The dipole moment μ_z of triplet HCBr from energy bounds alone

HCBr lies in the yz plane, with z pointing from C to Br and H on the +y side. It has C–H = 1.10 Å, C–Br = 1.82 Å and ∠HCBr = 127°. Ĥ is the Coulomb Hamiltonian of 10 electrons (32 more are frozen) in 8 orbitals: 13a′² 14a′² 5a″² 15a′² 16a′¹ 6a″¹ of Hartree–Fock (ROHF) in cc-pVDZ, and the 2 virtual combinations closest to the STO-3G space. Its rounded integrals define a finite-basis problem, not the continuum one. Energies are in mEh, with totals counted from E(ROHF) = −2610.727 Eh. The spin-averaged Fock levels are 13a′ −807 (47% on C), 14a′ −572 (51% on Br), 5a″ −456 (95% on Br), 15a′ −450 (94% on Br), 16a′ −180 (89% on C), 6a″ −119 (94% on C), 17a′ 331 (54% on C) and 18a′ 623 (50% on H). Percentages are uncertified weights of orbitals on atoms and, below, of vectors in excitations i → a of the ROHF determinant (only the largest are listed).

ψ is the lowest of 768 ³A″ states (in Cs), and A is the dipole moment μ_z, Σqz over all charges q, about the centre of nuclear charge (in D). Operators are projected on these states. Enclose ⟨A⟩ in ψ from the concavity of the lowest energy of Ĥ + λA, using a sharp floor under the second level and these trial states, found anew at each λ in fixed orbitals: configuration interaction truncated by excitation rank. Bounds are rounded outwards. Widths are taken from the printed bounds; other table entries, intermediate steps and diagnostics use unrounded values.

As exceptions, the worked example's bounds on ⟨A⟩, its δ, each λ* and ratios quoted in the text come from the printed numbers. The Ritz bound U is rounded up, and Temple's L down.

Shell by shell, ROHF gives −26.862 (frozen electrons) + 2×5.670 (13a′) + 2×2.422 (14a′) − 2×1.029 (5a″) − 2×0.916 (15a′) + 7.140 (16a′) + 6.633 (6a″) ≈ −0.79. A's spectrum lies between A₋ = −16.4 and A₊ = 43.8. With ψ as a trial state, the lowest ³A″ level of Ĥ + λ(A + 0.8) obeys E₀(λ) ≤ E₀(0) + λ(⟨A⟩ + 0.8). So ⟨A⟩ is enclosed by a Ritz bound U ≥ E₀(0) and Temple's L = E − σ²/(β − E) ≤ E₀(±λ), where E and σ are a trial state's mean energy and spread. β is the second level (at λ = 0, 82% 15a′ → 16a′) rounded down, and is proved by an untimed Cholesky factorization after lifting the lowest state. λ is in mEh per D.

CISD (161 functions) has U = −37.5. At λ = 10, L = −38.49 − 57.235²/(244 + 38.49) ≈ −50.1, so ⟨A⟩ ≥ −0.8 + (−50.1 + 37.5)/10 ≈ −2.1. At λ = −10, L = −49.17 − 53.149²/(153 + 49.17) ≈ −63.2, so ⟨A⟩ ≤ −0.8 + (−37.5 + 63.2)/10 ≈ 1.8.
λ | E | σ | β | L | ⟨A⟩
−50 | −253.7 | 153 | −162 | −507.6 | ≤ 8.7
−20 | −74.5 | 65.1 | 89 | −100.5 | ≤ 2.4
−10 | −49.2 | 53.1 | 153 | −63.2 | ≤ 1.8
−5 | −41.8 | 51.7 | 181 | −53.8 | ≤ 2.5
−2 | −38.9 | 51.9 | 196 | −50.4 | ≤ 5.7
0 | −37.6 | 52.4 | 206 | −48.9 | –
2 | −36.8 | 53.1 | 215 | −48.1 | ≥ −6.1
5 | −36.5 | 54.5 | 227 | −47.9 | ≥ −2.9
10 | −38.5 | 57.2 | 244 | −50.1 | ≥ −2.1
20 | −51.0 | 62.8 | 245 | −64.4 | ≥ −2.2
50 | −152.5 | 77.3 | 98 | −176.4 | ≥ −3.6

Summed over excited states, the uncertified curvature −E₀″(0) is χ = 2×0.912²/245 (82% 15a′ → 16a′) + 2×1.29²/325 (46% 16a′ → 17a′) + 2×2.10²/623 (40% 14a′ → 17a′) + 2×4.38²/634 (52% 14a′ → 17a′) + … ≈ 0.127. If the uncertainty δ = U − L(0) = 11.4 and χ stayed constant, ±λ would give a width of 2δ/λ + χλ, which is least, 3.4, at λ* = √(22.8/0.127) ≈ 13. Of the actual 3.9, rounding aside, about 60% comes from the errors of L, 34% from curvature and the rest from the error of U. Upper bounds E cannot replace L: doing so at λ = ±0.2 would claim [−0.2945, −0.2696], and miss the true −0.2996.

For each trial space, trying round λ in a range set by λ*, the excitation gap and A's spread, and with the width in units of 0.495, the distance from ROHF's −0.795 to the uncertified true −0.300:
trial | dimension | ms each | δ | λ* | best λ tried | lower | upper | width
ROHF | 1 | <0.1 | 260 | 64 | 20, −10 | −16 | 38 | 110
CIS | 25 | 0.3 | 250 | 63 | 50, −20 | −7 | 26 | 67
CISD | 161 | 2 | 11 | 13 | ±10 | −2.1 | 1.8 | 7.9
CISDT | 453 | 11 | 4.3 | 8.2 | ±10 | −1.2 | 1.1 | 4.6
CISDTQ | 699 | 36 | 0.16 | 1.6 | ±2 | −0.51 | −0.09 | 0.85
CISDTQ5 | 765 | 48 | 0.00033 | 0.072 | ±0.1 | −0.310 | −0.289 | 0.042

From CISD to CISDTQ5, δ shrinks 33000-fold and the width 190-fold. The ROHF value, −0.7947, is first excluded by CISDTQ, and CISDTQ5 proves that correlation in this space raises ⟨A⟩ by 0.484 to 0.506 D. ⟨A⟩ is negative, as CISDTQ is the first to prove. Of the uncertified shift, 0.495, changes of occupation (chiefly 13a′ −0.017, 14a′ −0.026, 15a′ −0.007, 17a′ +0.028 and 18a′ +0.020) supply 0.181. The other 0.314 is off-diagonal, A_pq times the density matrix, with its largest terms from 5a″–6a″ (2×2.18×0.0251 ≈ 0.11), 15a′–16a′ (2×1.73×0.0309 ≈ 0.11) and 14a′–17a′ (2×3.42×0.00754 ≈ 0.052).

Varying C–Br, with new orbitals but λ kept near its best value above, CISDTQ5 gives:
C–Br | ROHF value | β − U | δ | λ | lower | upper
1.60 Å | −0.24 | 275 | 0.0018 | ±0.2 | 0.151 | 0.193
1.82 Å | −0.79 | 245 | 0.00033 | ±0.1 | −0.310 | −0.289
2.10 Å | −1.61 | 182 | 2.2×10⁻⁵ | ±0.05 | −0.9341 | −0.9250
2.50 Å | −3.06 | 99 | 4.0×10⁻⁵ | ±0.05 | −1.649 | −1.635

So ⟨A⟩ falls at each step from 1.60 Å to 2.50 Å, and it has opposite signs at 1.60 Å and 1.82 Å.